The best shape of cluster for the ionic t–V model on the square lattice of staggered dimers at n = 5/6

Spinless fermions move on an infinite two-dimensional lattice with sites A and B in each cell. Each cell's bonds, with the far end's cell offset in brackets, are of three types:
  α (dimers): A–B, with t = 1, V = −0.5
  β (between dimers): B–A(1,0), B–A(0,1), with t = 0.5, V = −0.25
  γ (between dimers): B–A(1,1), with t = 0.5, V = −0.25
Each site has four bonds.

  H = Σ_bonds [−t T_ij + V n_i n_j] + Σ_sites ε n_i,

with T_ij = c†_i c_j + h.c. and n_i = c†_i c_i. Here ε = −0.5 on A; ε = 0.5 on B. There are n = 5/6 fermions per site, or 5/3 per cell, and e is the ground-state energy per site.

Which of these clusters of nine sites gives the highest lower bound on e? Sites are named by position, so B10 is site B of cell (1,0).
  (a) B02 B10 B11 A12 A21 B21 A22 A31 A32
  (b) B00 A02 B02 A11 B11 A12 B12 A22 A23
  (c) A00 B00 A01 B01 A02 B10 A11 B11 A22
  (d) A00 B00 A01 B01 A02 B02 B10 A11 B11
  (e) B00 A01 B01 A02 A10 B10 A11 A12 A21
  (f) A00 B00 A01 B01 A11 B11 A12 B12 A13
  (g) A00 B00 A01 B01 A10 B10 A11 B11 A12
  (h) B00 A01 B01 A10 B10 A11 B11 A12 A21
  (i) B01 B10 A11 B11 A12 B12 A21 B21 A22

Bounds are rounded outwards (lower ones down, upper ones up). Gaps come from the printed numbers.

Averaging a ground state over the lattice's symmetries keeps its energy and gives equivalent terms equal means. So if a cluster operator h has the same total coefficient, for each type of term, as one cell of H − μ Σ n_i, then 2e − (5/3)μ = ⟨h⟩, which is at least the lowest level λ of h over all sectors of particle number. Each bound has its own best μ, and a cluster's means refer to a mixture of the lowest states of h with the right density. A cell has one α bond, two β bonds and one γ bond, so with the sites numbered as listed, equal weights are:
cluster | bonds | shape | weight of a bond (α, β, γ) | of a site (A, B)
(a) | α 56, β 14 34 35 67 68, γ 25 37 69 | 4-ring, five dangling sites | 1, 2/5, 1/3 | 1/5, 1/4
(b) | α 23 45 67, β 36 56 78, γ 14 58 79 | 4-ring, five dangling sites | 1/3, 2/3, 1/3 | 1/5, 1/4
(c) | α 12 34 78, β 23 45 47 67, γ 27 89 | 4-ring, five dangling sites | 1/3, 1/2, 1/2 | 1/5, 1/4
(d) | α 12 34 56 89, β 23 45 48 78, γ 28 | 4-ring, five dangling sites | 1/4, 1/2, 1 | 1/4, 1/5
(e) | α 23 56, β 12 15 34 37 67, γ 17 38 69 | two 4-rings, three dangling sites | 1/2, 2/5, 1/3 | 1/6, 1/3
(f) | α 12 34 56 78, β 23 45 67 89, γ 25 47 | two 4-rings, three dangling sites | 1/4, 1/2, 1/2 | 1/5, 1/4
(g) | α 12 34 56 78, β 23 25 47 67 89, γ 27 49 | three 4-rings, one dangling site | 1/4, 2/5, 1/2 | 1/5, 1/4
(h) | α 23 45 67, β 12 14 36 56 78 79, γ 16 38 59 | four 4-rings | 1/3, 1/3, 1/3 | 1/5, 1/4
(i) | α 34 56 78, β 13 23 45 47 69 89, γ 15 27 49 | four 4-rings | 1/3, 1/3, 1/3 | 1/4, 1/5

Upper bounds come from trial states. Uncorrelated sites, filled at random so as to minimize just the on-site terms, have energy −0.5. A Hartree–Fock state with about equal densities on equivalent sites gives e ≤ −0.7566. Separate strips holding 7/8 of the bonds, in matrix-product states of bond dimension 50, give e ≤ −0.7420. A gap is the distance from a lower bound to −0.7566, relative to the energy −0.5 + 0.7566 = 0.2566 gained over the uncorrelated sites.

Each bound is at its best μ. N lists the particle numbers in one optimal mixture, with uncertified probabilities.
cluster | equal weights | optimized weights | gap | N | seconds
(a) | −0.8871 | −0.8177 | 24% | 6 (0.033), 7 (0.394), 8 (0.573) | 0.3
(b) | −0.8340 | −0.8140 | 22% | 6 (0.10), 7 (0.26), 8 (0.64) | 0.2
(c) | −0.8246 | −0.8042 | 19% | 6 (0.09), 7 (0.29), 8 (0.62) | 0.3
(d) | −0.8323 | −0.8080 | 20% | 6 (0.06), 7 (0.42), 8 (0.52) | 0.3
(e) | −0.8425 | −0.8191 | 24% | 6 (0.01), 7 (0.36), 8 (0.63) | 0.2
(f) | −0.8247 | −0.8170 | 24% | 7 (0.47), 8 (0.53) | 0.2
(g) | −0.8097 | −0.7961 | 15% | 6 (0.08), 7 (0.31), 8 (0.61) | 0.2
(h) | −0.8074 | −0.7974 | 16% | 6 (0.03), 7 (0.41), 8 (0.56) | 0.2
(i) | −0.8035 | −0.7975 | 16% | 6 (0.03), 7 (0.48), 8 (0.49) | 0.1

Cluster (g) is best after optimization, while with equal weights (i) is best. More bonds do not settle it: (h) has 12, against 11 in (g). Reweighting helps (a) most, by 0.0694.

The weights of (e), at μ = 0.75, round to
  h = −0.68 T_23 − 0.32 T_56 − 0.15 T_12 − 0.11 T_15 − 0.12 T_34 − 0.32 T_37 − 0.3 T_67 − 0.01 T_17 − 0.25 T_38 − 0.24 T_69 − 0.35 n_2 n_3 − 0.15 n_5 n_6 − 0.09 n_1 n_2 − 0.05 n_1 n_5 − 0.08 n_3 n_4 − 0.16 n_3 n_7 − 0.12 n_6 n_7 − 0.11 n_1 n_7 − 0.09 n_3 n_8 − 0.05 n_6 n_9 − 0.49 n_2 − 0.25 n_5 − 0.19 n_7 − 0.13 n_8 − 0.19 n_9 + 0.19 n_1 − 0.22 n_3 − 0.22 n_6.
With 0, 1, 2, … fermions the lowest levels are about 0.00, −1.14, −1.87, −2.29, −2.57, −2.81, −2.888, −2.891, −2.887, −2.75. The proved minimum gives e ≥ [−2.8910 + 0.75 × 5/3]/2 = −0.8205. A separate certificate, not shown, has less rounded coefficients, and its own minimum over all particle numbers gives −0.8191.

The weights of (h), at μ = 0.37, round to
  h = −0.39(T_23 + T_45)/2 − 0.61 T_67 − 0.27(T_12 + T_14)/2 − 0.46(T_36 + T_56)/2 − 0.27(T_78 + T_79)/2 − 0.35 T_16 − 0.15(T_38 + T_59)/2 − 0.08(n_2 n_3 + n_4 n_5)/2 − 0.42 n_6 n_7 − 0.09(n_1 n_2 + n_1 n_4)/2 − 0.32(n_3 n_6 + n_5 n_6)/2 − 0.09(n_7 n_8 + n_7 n_9)/2 − 0.38 n_1 n_6 + 0.13(n_3 n_8 + n_5 n_9)/2 − 0.34(n_2 + n_4)/2 − 0.28 n_6 − 0.25(n_8 + n_9)/2 + 0.25 n_1 − 0.21(n_3 + n_5)/2 + 0.09 n_7.
The levels are about 0.00, −0.93, −1.32, −1.71, −1.93, −2.08, −2.211, −2.210, −2.212, −1.99. The proved minimum gives e ≥ [−2.2124 + 0.37 × 5/3]/2 ≥ −0.7979. A separate certificate with less rounded coefficients gives −0.7974.

For (g), at μ = 0.338, h is the sum over rows of the coefficient times the average of the operators.
operators | equal share | mean at equal shares (uncertified) | optimized coefficient, rounded
T_ij on α bonds, total −1:
  T_12 | 1/4 | 0.20 | −0.259
  T_34 | 1/4 | 0.26 | −0.177
  T_56 | 1/4 | 0.37 | −0.096
  T_78 | 1/4 | 0.30 | −0.468
T_ij on β bonds, total −1:
  T_23 | 1/5 | 0.21 | −0.196
  T_25 | 1/5 | 0.31 | −0.131
  T_47 | 1/5 | 0.33 | −0.27
  T_67 | 1/5 | 0.28 | −0.316
  T_89 | 1/5 | 0.34 | −0.087
T_ij on γ bonds, total −0.5:
  T_27 | 1/2 | 0.33 | −0.406
  T_49 | 1/2 | 0.35 | −0.094
n_i n_j on α bonds, total −0.5:
  n_1 n_2 | 1/4 | 0.75 | −0.155
  n_3 n_4 | 1/4 | 0.69 | −0.029
  n_5 n_6 | 1/4 | 0.63 | 0.023
  n_7 n_8 | 1/4 | 0.64 | −0.339
n_i n_j on β bonds, total −0.5:
  n_2 n_3 | 1/5 | 0.72 | −0.056
  n_2 n_5 | 1/5 | 0.66 | −0.038
  n_4 n_7 | 1/5 | 0.62 | −0.238
  n_6 n_7 | 1/5 | 0.63 | −0.158
  n_8 n_9 | 1/5 | 0.65 | −0.01
n_i n_j on γ bonds, total −0.25:
  n_2 n_7 | 1/2 | 0.64 | −0.235
  n_4 n_9 | 1/2 | 0.63 | −0.015
n_i on A, total −0.838:
  n_1 | 1/5 | 0.94 | −0.03
  n_3 | 1/5 | 0.91 | −0.129
  n_5 | 1/5 | 0.85 | −0.129
  n_7 | 1/5 | 0.83 | −0.443
  n_9 | 1/5 | 0.85 | −0.107
n_i on B, total 0.162:
  n_2 | 1/4 | 0.81 | −0.025
  n_4 | 1/4 | 0.78 | 0.055
  n_6 | 1/4 | 0.77 | 0.014
  n_8 | 1/4 | 0.80 | 0.118
The levels are about 0.00, −1.02, −1.42, −1.72, −1.93, −2.08, −2.156, −2.155, −2.155, −1.93. The proved minimum gives e ≥ [−2.1559 + 0.338 × 5/3]/2 ≥ −0.7963. A separate certificate with less rounded coefficients gives −0.7961. Equal weights let ⟨T_56⟩ exceed ⟨T_12⟩ by 0.17, and the optimum brings both to about 0.30.

The gap 0.0395 of (g) splits among the terms of H by the difference of their uncertified means:
term | coefficient per site | mean in the bound | in the best trial state | part of the gap
T_ij on α bonds | −0.5 | 0.2968 | 0.2850 | 0.006
T_ij on β bonds | −0.5 | 0.2729 | 0.2274 | 0.023
T_ij on γ bonds | −0.25 | 0.2866 | 0.2274 | 0.015
n_i n_j on α bonds | −0.25 | 0.6727 | 0.6724 | 0.00008
n_i n_j on β bonds | −0.25 | 0.6763 | 0.6798 | −0.001
n_i n_j on γ bonds | −0.125 | 0.6741 | 0.6798 | −0.001
n_i on A | −0.25 | 0.8694 | 0.8745 | −0.001
n_i on B | 0.25 | 0.7972 | 0.7922 | −0.001

Two shapes can share H, each adding its own λ. Pairing (g) with (i) gives −0.7958 and with (h) −0.7958, and pairing it with (a), (b), (c), (d), (e) or (f) gains nothing at this precision.

Result: −0.7958 ≤ e ≤ −0.7566, a gap of 15%. The lower bound comes from pairing (g) with (i), by a separate certificate that is not shown.

With V tripled, the optimized bounds become (a) −1.6573, (b) −1.6560, (c) −1.6485, (d) −1.6502, (e) −1.6579, (f) −1.6569, (g) −1.6424, (h) −1.6431 and (i) −1.6435, so the lead is unchanged.